An expectation value from energy bounds for a three-term power-law potential in three dimensions

(a) A particle in three dimensions has H = −∇² + V with V = r² + 4r + 2/r² (ħ²/2m = 1). E₀ is its lowest energy. Enclose ⟨r⟩₀, the average in the eigenstate of energy E₀.
(b) As in (a), with V = 4r² + 4r + 2/r².
(c) As in (a), with V = 9r² + 4r + 2/r².

Bounds are rounded outwards (lower ones down, upper ones up). Gaps and percentages come from the rounded numbers as printed.

(a) The ground state has no node, so work among radial states. Here ∇²ψ = ψ″ + 2ψ′/r, with weight r².

If H + λO ≥ e, then E₀ + λ⟨O⟩₀ ≥ e. With an upper bound on E₀, each sign of λ bounds ⟨O⟩₀ from one side. Here O = r. The state ψ = r e^(−a²r²/2) has ⟨rⁿ⁺²⟩/⟨rⁿ⟩ = (n + 5)/(2a²) and ⟨r⟩ = 8/(3√π·a), and kinetic energy 7a²/6. So ⟨H⟩ = 7a²/6 + 5/(2a²) + 32/(3√π·a) + 4a²/3, which has a minimum near a = 1.26, and a = 5/4 gives E₀ ≤ 175/96 + 8/5 + 128/(15√π) + 25/12 < 10.321. That decimal is used below.

For real W(r), integrating ‖ψ′ + Wψ‖² by parts gives H = A†A + U, with A = d/dr + W and U = V + div W − W², where div W = W′ + 2W/r (it is enough to treat ψ that vanish near r = 0). As A†A ≥ 0, H ≥ inf U, and a number lies under U if the difference can be written with no negative term.

With λ = 7, V becomes r² + 11r + 2/r². For W = r + 3/2 − 1/r,
  div W = 3 + 3/r − 1/r² and W² = r² + 3r + 1/4 − 3/r + 1/r²
  U = 8r + 11/4 + 6/r
  r(U − 33/2) = 8r² − 55r/4 + 6 = 8(r − 55/64)² + 47/512 ≥ 0
so H + 7O ≥ 33/2 = 16.5. Hence ⟨O⟩₀ ≥ (33/2 − 10.321)/7 = 6179/7000 > 0.882.

With λ = −3, V becomes r² + r + 2/r². For W = r + 1/4 − 1/r,
  div W = 3 + 1/(2r) − 1/r² and W² = r² + r/2 − 31/16 − 1/(2r) + 1/r²
  U = r/2 + 79/16 + 1/r
  r(U − 507/80) = r²/2 − 7r/5 + 1 = (1/2)(r − 7/5)² + 1/50 ≥ 0
so H − 3O ≥ 507/80 > 6.337. Hence ⟨O⟩₀ ≤ (507/80 − 10.321)/(−3) = 7967/6000 < 1.328.

So 0.882 ≤ ⟨r⟩₀ ≤ 1.328, a gap of 112% of the observable's standard deviation (0.399). Numerically (uncertified) ⟨r⟩₀ ≈ 1.1920. On the same scale the lower bound misses it by 78%, and the upper by 34%.

(b) The state ψ = r e^(−a²r²/2) has ⟨rⁿ⁺²⟩/⟨rⁿ⟩ = (n + 5)/(2a²) and ⟨r⟩ = 8/(3√π·a), and kinetic energy 7a²/6. So ⟨H⟩ = 7a²/6 + 10/a² + 32/(3√π·a) + 4a²/3, which has a minimum near a = 1.56, and a = 25/16 gives E₀ ≤ 4375/1536 + 512/125 + 512/(75√π) + 625/192 < 14.052. That decimal is used below.

With λ = 6, V becomes 4r² + 10r + 2/r². For W = 2r + 1 − 1/r,
  div W = 6 + 2/r − 1/r² and W² = 4r² + 4r − 3 − 2/r + 1/r²
  U = 6r + 9 + 4/r
  r(U − 75/4) = 6r² − 39r/4 + 4 = 6(r − 13/16)² + 5/128 ≥ 0
so H + 6O ≥ 75/4 = 18.75. Hence ⟨O⟩₀ ≥ (75/4 − 14.052)/6 = 783/1000 = 0.783.

With λ = −3, V becomes 4r² + r + 2/r². For W = 2r + 1/8 − 1/r,
  div W = 6 + 1/(4r) − 1/r² and W² = 4r² + r/2 − 255/64 − 1/(4r) + 1/r²
  U = r/2 + 639/64 + 1/(2r)
  r(U − 703/64) = r²/2 − r + 1/2 = (1/2)(r − 1)² ≥ 0
so H − 3O ≥ 703/64 > 10.984. Hence ⟨O⟩₀ ≤ (703/64 − 14.052)/(−3) = 24541/24000 < 1.023.

So 0.783 ≤ ⟨r⟩₀ ≤ 1.023, a gap of 75% of the observable's standard deviation (0.318). Numerically (uncertified) ⟨r⟩₀ ≈ 0.9650. On the same scale the lower bound misses it by 57%, and the upper by 18%.

(c) The state ψ = r e^(−a²r²/2) has ⟨rⁿ⁺²⟩/⟨rⁿ⟩ = (n + 5)/(2a²) and ⟨r⟩ = 8/(3√π·a), and kinetic energy 7a²/6. So ⟨H⟩ = 7a²/6 + 45/(2a²) + 32/(3√π·a) + 4a²/3, which has a minimum near a = 1.83, and a = 11/6 gives E₀ ≤ 847/216 + 810/121 + 64/(11√π) + 121/27 < 18.380. That decimal is used below.

With λ = 10, V becomes 9r² + 14r + 2/r². For W = 3r + 1 − 1/r,
  div W = 9 + 2/r − 1/r² and W² = 9r² + 6r − 5 − 2/r + 1/r²
  U = 8r + 14 + 4/r
  r(U − 101/4) = 8r² − 45r/4 + 4 = 8(r − 45/64)² + 23/512 ≥ 0
so H + 10O ≥ 101/4 = 25.25. Hence ⟨O⟩₀ ≥ (101/4 − 18.38)/10 = 687/1000 = 0.687.

With λ = −4, V becomes 9r² + 2/r². For W = 3r − 1/r,
  div W = 9 − 1/r² and W² = 9r² − 6 + 1/r²
  U = 15
so H − 4O ≥ 15. Hence ⟨O⟩₀ ≤ (15 − 18.38)/(−4) = 169/200 = 0.845.

So 0.687 ≤ ⟨r⟩₀ ≤ 0.845, a gap of 59% of the observable's standard deviation (0.268). Numerically (uncertified) ⟨r⟩₀ ≈ 0.8216. On the same scale the lower bound misses it by 50%, and the upper by 8.7%.